Anticommutation bounds for the Kitaev–Ising model on a 16-site fragment of the honeycomb lattice

With Pauli matrices X, Y, Z on 16 sites, H is the sum of
ZᵢZⱼ + 4XᵢXⱼ on i–j = 2–3, 4–7, 8–11, 9–10, 12–14, 13–15
ZᵢZⱼ + 4YᵢYⱼ on i–j = 1–3, 2–4, 5–8, 7–10, 9–12, 14–16
5ZᵢZⱼ on i–j = 3–5, 6–9, 7–8, 10–13, 14–15
Bound its lowest eigenvalue E₀.

Bounds, including those on the stars' eigenvalues, are rounded outwards (lower ones down, upper ones up). Percentages come from the printed bounds.

The 29 terms alone give E₀ ≥ −12×1 − 12×4 − 5×5 = −85. If strings P anticommute in pairs, (Σ cP)² = Σ c². Split H into such groups, and add up their minima:
  4X₂X₃ + 4Y₁Y₃ + 5Z₃Z₅ ≥ −√57
  Z₄Z₇ + 4Y₂Y₄ ≥ −√17
  4X₄X₇ + 4Y₇Y₁₀ + 5Z₇Z₈ ≥ −√57
  4X₈X₁₁ + 4Y₅Y₈ ≥ −√32
  4X₉X₁₀ + 4Y₉Y₁₂ + 5Z₆Z₉ ≥ −√57
  4X₁₂X₁₄ + 4Y₁₄Y₁₆ + 5Z₁₄Z₁₅ ≥ −√57
  4X₁₃X₁₅ + 5Z₁₀Z₁₃ ≥ −√41
  the 11 terms left, one by one, ≥ −11
So E₀ ≥ −11×1 − 4×√57 − √17 − √32 − √41 ≥ −57.383.

Halving some terms between two groups does better:
  Z₂Z₃ + 2Y₂Y₄ ≥ −√5
  4X₂X₃ + 4Y₁Y₃ + 5Z₃Z₅ ≥ −√57
  Z₄Z₇ + 2Y₂Y₄ ≥ −√5
  4X₄X₇ + 4Y₇Y₁₀ + 2.5Z₇Z₈ ≥ −√38.25
  4X₈X₁₁ + 4Y₅Y₈ + 2.5Z₇Z₈ ≥ −√38.25
  4X₉X₁₀ + 4Y₉Y₁₂ + 5Z₆Z₉ ≥ −√57
  4X₁₂X₁₄ + 4Y₁₄Y₁₆ + 5Z₁₄Z₁₅ ≥ −√57
  4X₁₃X₁₅ + 5Z₁₀Z₁₃ ≥ −√41
  the 10 terms left, one by one, ≥ −10
So E₀ ≥ −2×√5 − 3×√57 − 2×√38.25 − 10×1 − √41 ≥ −55.895.

Or split H into stars, each with half of each of one site's bonds. Their lowest eigenvalues are at least −2.5 for {1,6,11,16}, −3.373 for {2,4,12}, −4.624 for {3,7,8,9,10,14} and −3.702 for {5,13,15}, so E₀ ≥ −58.969.

From above, take a stabilizer state with Z₈Z₁₁ = Z₉Z₁₀ = Z₁₂Z₁₄ = Z₁₃Z₁₅ = Z₁Z₃ = Z₂Z₄ = Y₂Y₄ = Z₅Z₈ = Z₇Z₁₀ = Z₉Z₁₂ = Z₁₄Z₁₆ = Z₃Z₅ = Z₆Z₉ = Z₇Z₈ = Z₁₀Z₁₃ = −1. Then Z₁₄Z₁₅ = Z₉Z₁₀·Z₁₂Z₁₄·Z₁₃Z₁₅·Z₉Z₁₂·Z₁₀Z₁₃ = −1. The other 13 terms average 0, as each anticommutes with one of these (Z₂Z₃ with Y₂Y₄, X₂X₃ with Z₁Z₃, Z₄Z₇ with Y₂Y₄, X₄X₇ with Z₂Z₄, X₈X₁₁ with Z₅Z₈, X₉X₁₀ with Z₇Z₁₀, X₁₂X₁₄ with Z₉Z₁₂, X₁₃X₁₅ with Z₁₀Z₁₃, …). So E₀ ≤ −5×5 − 4 − 10×1 = −39.

A Lanczos vector on 65,536 states certifies E₀ ≤ −50.14419. Relative to that upper bound, the groups are 11% off, the stars 18% and the stabilizer state 22%. A moment bound minimizes ⟨H⟩ requiring only ⟨O†O⟩ ≥ 0, for O in the span of 1 and:
  the 48 single Paulis (218 moments after symmetry): no gain over −85
  the 29 terms, knowing only which anticommute (Lovász): E₀ ≥ −54.028, 7.7% off
  the terms, with their true products (393 moments): E₀ ≥ −54.028, 7.7% off
  + all strings on a site or bond (1512 moments, 1 s): E₀ ≥ −51.414, 2.5% off
  + products of touching terms (3041 moments, 8 s): E₀ ≥ −50.511, 0.73% off

Uncertified means of each type of term:
term | Lovász | last relaxation | a ground state
ZZ on 2–3, 4–7, 8–11, … | −0.768 | −0.693 | −0.699
XX | −0.540 | −0.466 | −0.449
ZZ on 1–3, 2–4, 5–8, … | −0.850 | −0.810 | −0.830
YY | −0.606 | −0.550 | −0.537
ZZ on 3–5, 6–9, 7–8, … | −0.673 | −0.684 | −0.693